Band gap of a local-pseudopotential model of GaAs in the strained zincblende structure

The lattice is body-centred tetragonal (I4̄m2), with a = 4.05 Å and c/a = 1.35. In conventional axes, a primitive cell has Ga at (0, 0, 0), and As at (0, 1/2, 1/4). Reciprocal vectors G = (h, j, l) have integer entries with h + j + l even, and a position τ has phase G·τ = 2π(hτ₁ + jτ₂ + lτ₃).

In eV, an electron has H = 9.17 |k + G|² + V, where |G|² = h² + j² + (la/c)², with no spin–orbit coupling and no cutoff on G. V(G) is the mean of w exp(−iG·τ) over the two atoms' positions τ. The model's form factors w vanish except at these G and their images under symmetry:

G | G² | w of Ga | w of As
(1, 0, 1) | 1.549 | −2.17 | −4.08
(1, 1, 0) | 2 | −1.64 | −3.04
(0, 0, 2) | 2.195 | −1.38 | −2.67
(2, 0, 0) | 4 | 0.35 | −0.25
(1, 1, 2) | 4.195 | 0.46 | −0.1
(2, 1, 1) | 5.549 | 0.96 | 0.66
(1, 0, 3) | 5.938 | 0.93 | 0.7
(2, 0, 2) | 6.195 | 0.89 | 0.7

The lowest four bands Eₙ(k) are filled. Bound the gap Δ = min E₅(k) − max E₄(k) over the whole zone.

Bounds on V, |k| and the bands are rounded outwards (lower ones down, upper ones up), and scaled squared distances up. Unless stated otherwise, percentages and bounds on Δ come from the printed numbers.

Each species' structure factor gives the Fourier coefficients:

G | count | Σ exp(−iG·τ), Ga | Σ exp(−iG·τ), As | V(G)
(1, 0, 1) | 8 | 1 | −i | −1.085 + 2.04i
(1, 1, 0) | 4 | 1 | −1 | 0.7
(0, 0, 2) | 2 | 1 | −1 | 0.645
(2, 0, 0) | 4 | 1 | 1 | 0.05
(1, 1, 2) | 8 | 1 | 1 | 0.18
(2, 1, 1) | 16 | 1 | i | 0.48 + 0.33i
(1, 0, 3) | 8 | 1 | i | 0.465 + 0.35i
(2, 0, 2) | 8 | 1 | −1 | 0.095

With their counts, the sizes add up to about 39.0, and subdividing the cell proves V ≥ −17. Symmetry and time reversal leave 1/16 of the zone, a polyhedron with 8 corners, among them Γ = (0, 0, 0). There |k| ≤ 0.807, so beyond a cutoff H ≥ d(G) = 9.17(|G| − 0.807)² − 17. Once every d exceeds 15, the Ritz matrix minus Σ V|G⟩⟨G|V/(d − 15) over omitted waves (Schur) is a lower matrix, whose levels below 15 eV are lower bounds. Where a coarse search puts the edges, the two matrices give:

waves | next G² | least d | E₄ at Γ | E₅ at Γ
27 | 5.55 | 5 | ≤ 9.40, no lower bound | ≤ 10.52, no lower bound
59 | 8 | 20 | [8.88, 9.09] | [10.00, 10.21]
137 | 13.55 | 59 | [9.026, 9.038] | [10.155, 10.166]
283 | 21.94 | 121 | [9.032966, 9.033016] | [10.161397, 10.161440]

With 283 waves, the main points of the zone have these levels.

k | levels for V = 0 | lower bands, roughly | E₄ | E₅
Γ | 0, 14.20 (×8) | −3.4, 8.8, 8.8 | [9.03, 9.04] | [10.16, 10.17]
(1/2, 0, 1/2) | 3.55 (×2), 12.72 (×4) | −2.0, 2.9, 7.8 | [8.14, 8.15] | [10.44, 10.45]
(1/2, 1/2, 0) | 4.59 (×2), 9.62 (×4) | −1.4, 2.7, 6.7 | [6.74, 6.75] | [10.69, 10.70]
(0, 0, 1) | 5.03 (×2), 9.17 (×4) | −1.3, 2.9, 6.4 | [6.40, 6.41] | [10.44, 10.45]
(1/2, 1/2, 1/2) | 5.84 (×4), 15.91 (×4) | −1.4, 2.9, 5.7 | [5.96, 5.97] | [14.12, 14.13]
about (0.774, 0, 0) | 5.50 (×3), 9.64 (×2) | −1.3, 3.0, 5.5 | [6.71, 6.72] | [10.87, 10.88]
about (0.774, 0.226, 0) | 5.97 (×4), 14.24 (×2) | −1.3, 3.0, 5.7 | [5.99, 6.00] | [13.21, 13.22]

In between, H(k) − 9.17|k|² is affine in k. So on a tetrahedron, the top Ritz value in the centre's four valence states is convex, and its corner values bound E₄ from above. For E₅, add to the lower matrix a large multiple of the projector on the centre's four lowest states. That has rank four, so the least eigenvalue μ is still at most E₅. For any point c, μ − 9.17|k − c|² is concave in k, so its least value at the corners bounds the whole cell. With rounded entries, twelve tetrahedra give E₅ ≥ 8.46:

corners (worst 6 cells) | μ there | c | 9.17 × squared distance to c | least difference
Γ, (1/2, 0, 1/2), (329/1458, 0, 1), (1/2, 329/2916, 1/2) | 9.69, 9.98, 10.05, 10.16 | (0.11, 0, 0.47) | 1.23, 1.40, 1.54, 1.52 | 8.46
Γ, (0, 0, 1), (329/1458, 0, 1), (329/1458, 329/1458, 1) | 9.67, 9.84, 10.55, 12.20 | (0, 0, 0.48) | 1.16, 1.37, 1.83, 2.30 | 8.47
Γ, (1/2, 329/2916, 1/2), (329/1458, 0, 1), (329/1458, 329/1458, 1) | 9.67, 9.98, 10.23, 12.15 | (0.12, 0.01, 0.44) | 1.11, 1.44, 1.69, 2.11 | 8.54
Γ, (1129/1458, 0, 0), (1/4, 1/4, 1/4), (1/2, 329/2916, 1/2) | 9.64, 10.42, 11.19, 10.67 | (0.33, 0, 0) | 1.00, 1.82, 0.95, 1.64 | 8.60
Γ, (1/2, 1/2, 0), (1/2, 1/2, 1/2), (1129/1458, 329/1458, 0) | 9.60, 10.06, 11.68, 11.94 | (0.22, 0.22, 0) | 0.89, 1.44, 2.70, 2.82 | 8.62
Γ, (1129/1458, 0, 0), (1/4, 1/4, 1/4), (1129/2916, 329/2916, 0) | 9.64, 10.48, 10.38, 12.71 | (0.33, 0, 0) | 1.00, 1.82, 0.95, 0.15 | 8.64

Conversely, E₄ ≥ 9.032966 at Γ and E₅ ≤ 10.161440 there too, so Δ ≤ 1.128474. The slack is the distance to that, as a share of its size. Now bisect the worst cell repeatedly, each half keeping its parent's bound if that is better. Here the corner values and distances aren't rounded.

tetrahedra | max E₄ ≤ | min E₅ ≥ | Δ ≥ | slack | time
5 + 5 | 16.79 | 5.56 | −11.23 | 1095% | 0.5 s
12 + 12 | 12.41 | 8.49 | −3.92 | 447% | 1.7 s
50 + 50 | 9.93 | 9.69 | −0.24 | 121% | 8.1 s
200 + 200 | 9.071 | 10.138 | 1.067 | 5.4% | 34 s
600 + 600 | 9.033016 | 10.161397 | 1.128381 | 0.0082% | 100 s

So 1.128381 ≤ Δ ≤ 1.128474 eV in this model. Before rounding, the cutoff's uncertainty in the two levels behind the upper bound makes up nearly all of this interval. Discarding the cells whose bounds rule them out puts the maximum within 0.049 of Γ and the minimum within 0.0013 of Γ, up to symmetry. The direct gap at Γ is at most 10.16144 − 9.032966 = 1.128474, and so within 0.000093 of Δ.

Measured from E₄ at Γ, band 5 at three of these points depends on the six shells with the largest sums of |V(G)|² as follows.

w set to 0 at | Γ | (1/2, 0, 1/2) | (0, 0, 1)
no shell | [1.12, 1.14] | [1.40, 1.42] | [1.40, 1.42]
G² = 1.549 | [0.00, 0.01] | [−0.74, −0.73] | [−4.45, −4.44]
G² = 2 | [0.84, 0.85] | [0.66, 0.67] | [0.11, 0.12]
G² = 2.195 | [1.19, 1.20] | [1.28, 1.29] | [1.49, 1.50]
G² = 4.195 | [0.57, 0.58] | [1.07, 1.08] | [1.33, 1.34]
G² = 5.549 | [0.00, 0.01] | [−0.04, −0.03] | [0.20, 0.21]
G² = 5.938 | [0.26, 0.27] | [0.56, 0.57] | [0.92, 0.93]